The ground-state spin of Cr₁₂Gd₃ as a gyroelongated triangular cupola

Sites 1…7, 9, 11, 13, 14, 15 are Cr³⁺ (s = 3/2); sites 8, 10, 12 are Gd³⁺ (s = 7/2). H = Σ J Sᵢ·Sⱼ over 33 bonds (model values, cm⁻¹):
J = 12 on 1–2, 1–7, 2–9, 3–4, 3–9, 4–11, 5–6, 5–11, 6–7, 13–14, 13–15, 14–15
J = 4 on 1–6, 1–13, 2–3, 2–13, 3–14, 4–5, 4–14, 5–15, 6–15
J = 2 on 7–8, 7–12, 8–9, 9–10, 10–11, 11–12
J = 1 on 1–8, 2–8, 3–10, 4–10, 5–12, 6–12
Without diagonalizing, which total spin from 1/2 to 57/2 has the least energy E(S)? M is the total Sᶻ.

Bounds are rounded outwards (lower ones down, upper ones up). Differences and the percentage come from the printed bounds.

Lieb–Mattis fails on the loop 1–2–8–1, with its 3 antiferromagnetic bonds. A best collinear state turns 2, 4, 5, 7, 9, 13 down and frustrates 12 bonds, for an energy −499.5 + 2×135.75 = −228 and |M| = 21/2. Others tie with it at |M| = 1/2, 7/2, 13/2 and 15/2. A matrix-product state certifies E(1/2) ≤ −366.74. Any sector with a lower bound above that is out.

Split H − 24.5M into solvable pieces, whose minima add up to a lower bound. S(A) sums the spins on the sites A, and a ⊗ b → c gives the sizes of two spins and of their sum. M′ is a piece's own M:
  7 S₁·S₂ − 7M′ is least at 3/2 ⊗ 3/2 → 0: 7×(−3.75) − 7×0 = −26.25; likewise S₃·S₄ and S₅·S₆
  S₁·S₇ − M′ is least at 3/2 ⊗ 3/2 → 0: −3.75 − 1×0 = −3.75; likewise S₂·S₉, S₃·S₉, S₄·S₁₁, S₅·S₁₁ and S₆·S₇
  0.5 S₁·S(2,7) is least at 3/2 ⊗ 3 → 3/2: 0.5×(−6) = −3; likewise S₂·S(1,9), S₃·S(4,9), S₄·S(3,11), S₅·S(6,11) and S₆·S(5,7)
  5.5 S₇·S(1,6) is least at 3/2 ⊗ 3 → 3/2: 5.5×(−6) = −33; likewise S₉·S(2,3) and S₁₁·S(4,5)
  S₇·S(8,12) − 7.5M′ is least at 3/2 ⊗ 7 → 13/2: −5.5 − 7.5×(13/2) = −54.25; likewise S₉·S(8,10) and S₁₁·S(10,12)
  2 S(1,2,13)² − 6M′ is least at spin 1/2: 2×0.75 − 6×(1/2) = −1.5; likewise S(3,4,14)² and S(5,6,15)²
  2 S(1,6,7)² − 6M′ is least at spin 1/2: 2×0.75 − 6×(1/2) = −1.5; likewise S(2,3,9)² and S(4,5,11)²
  0.5 S(1,7,8)² − 4.5M′ is least at spin 7/2: 0.5×15.75 − 4.5×(7/2) = −7.875; likewise S(2,8,9)², S(3,9,10)², S(4,10,11)², S(5,11,12)² and S(6,7,12)²
  6 S(13,14,15)² − 18.5M′ is least at spin 3/2: 6×3.75 − 18.5×(3/2) = −5.25
Bonds in several pieces get their full J: 7 + 4 + 2×0.5 = 12 on 1–2; 5.5 + 4 + 2×1 + 0.5 = 12 on 1–7; 2×1 = 2 on 7–8 (and bonds equivalent by symmetry). The pieces' fields total 7 + 2×6 + 4.5 + 1 = 24.5 on 1…6; 7.5 + 6 + 2×4.5 + 2×1 = 24.5 on 7, 9, 11; 2×7.5 + 2×4.5 = 24 on 8, 10, 12; 18.5 + 6 = 24.5 on 13, 14, 15. The field missing on single spins costs at most 3×0.5×(7/2) = 5.25. Subtract the squares' s(s+1) terms, 272.25. The sum is −3×26.25 − 6×3.75 − 6×3 − 3×33 − 3×54.25 − 3×1.5 − 3×1.5 − 6×7.875 − 5.25 − 5.25 − 272.25 = −720, so at M = S, E(S) ≥ −720 + 24.5S. That reaches −366.74 at S ≈ 14.42, and excludes S ≥ 29/2.

A moment bound minimizes ⟨H⟩ requiring only ⟨O†O⟩ ≥ 0 for spin polynomials O of a given degree, and that S² acts as S(S+1) in the moments used. Optimality adds two facts about a sector's lowest state: ⟨[H, Sᵢ·Sⱼ×Sₖ]⟩ = 0, and ⟨[O, [H, O]]⟩ ≥ 0 for O = Σ c Sᵢ·Sⱼ. Certified bounds on E(S) (costs are for S = 1/2), with a dash where one wasn't run:
S | multiplets | degree 1 (22 moments, <0.1 s) ≥ | degree 2 (996, 2 s) ≥ | + optimality (996, 3 s) ≥ | trial ≤
1/2 | 1.8×10⁷ | −467.48 | −377.90 | −376.47 | −366.74
3/2 | 3.5×10⁷ | −467.37 | −378.04 | −376.63 | −366.49
5/2 | 4.8×10⁷ | −467.17 | −378.18 | −376.77 | −366.10
7/2 | 5.8×10⁷ | −466.87 | −378.31 | −376.90 | −365.81
9/2 | 6.4×10⁷ | −466.42 | −378.43 | −377.00 | −365.44
11/2 | 6.5×10⁷ | −465.79 | −378.50 | −377.05 | −364.91
13/2 | 6.3×10⁷ | −464.89 | −378.48 | −376.99 | −364.46
15/2 | 5.7×10⁷ | −463.60 | −378.28 | −376.74 | −363.83
17/2 | 5.0×10⁷ | −461.73 | −377.66 | −376.02 | −363.39
19/2 | 4.1×10⁷ | −458.90 | −375.77 | −373.98 | −361.96
21/2 | 3.3×10⁷ | −454.50 | −370.76 | −368.85 | −357.62
23/2 | 2.5×10⁷ | −447.67 | −360.45 | – | –
25/2 | 1.8×10⁷ | −437.63 | −345.42 | – | –
27/2 | 1.2×10⁷ | −423.90 | −325.66 | – | –
The spins not listed are already excluded.

Degree 1 removes none; degree 2 removes S = 23/2, 25/2 and 27/2; optimality removes none. E(1/2) is enclosed to 9.73 cm⁻¹ (2.7% of 366.74). The bounds don't decide among S = 1/2 to 21/2. The trial energy for S = 3/2 is 0.25 cm⁻¹ above that for 1/2, and E(3/2) is enclosed to 10.14.

Uncertified, symmetrized ⟨Sᵢ·Sⱼ⟩ at S = 1/2 in the last relaxation (trial state in brackets), for one bond of each symmetry class: −2.93 (−2.92) on 1–2, 1.09 (1.19) on 1–6, −2.52 (−2.51) on 1–7, 0.06 (0.35) on 1–8, −0.34 (−0.25) on 1–13, −2.40 (−2.43) on 7–8, −1.84 (−1.73) on 13–14.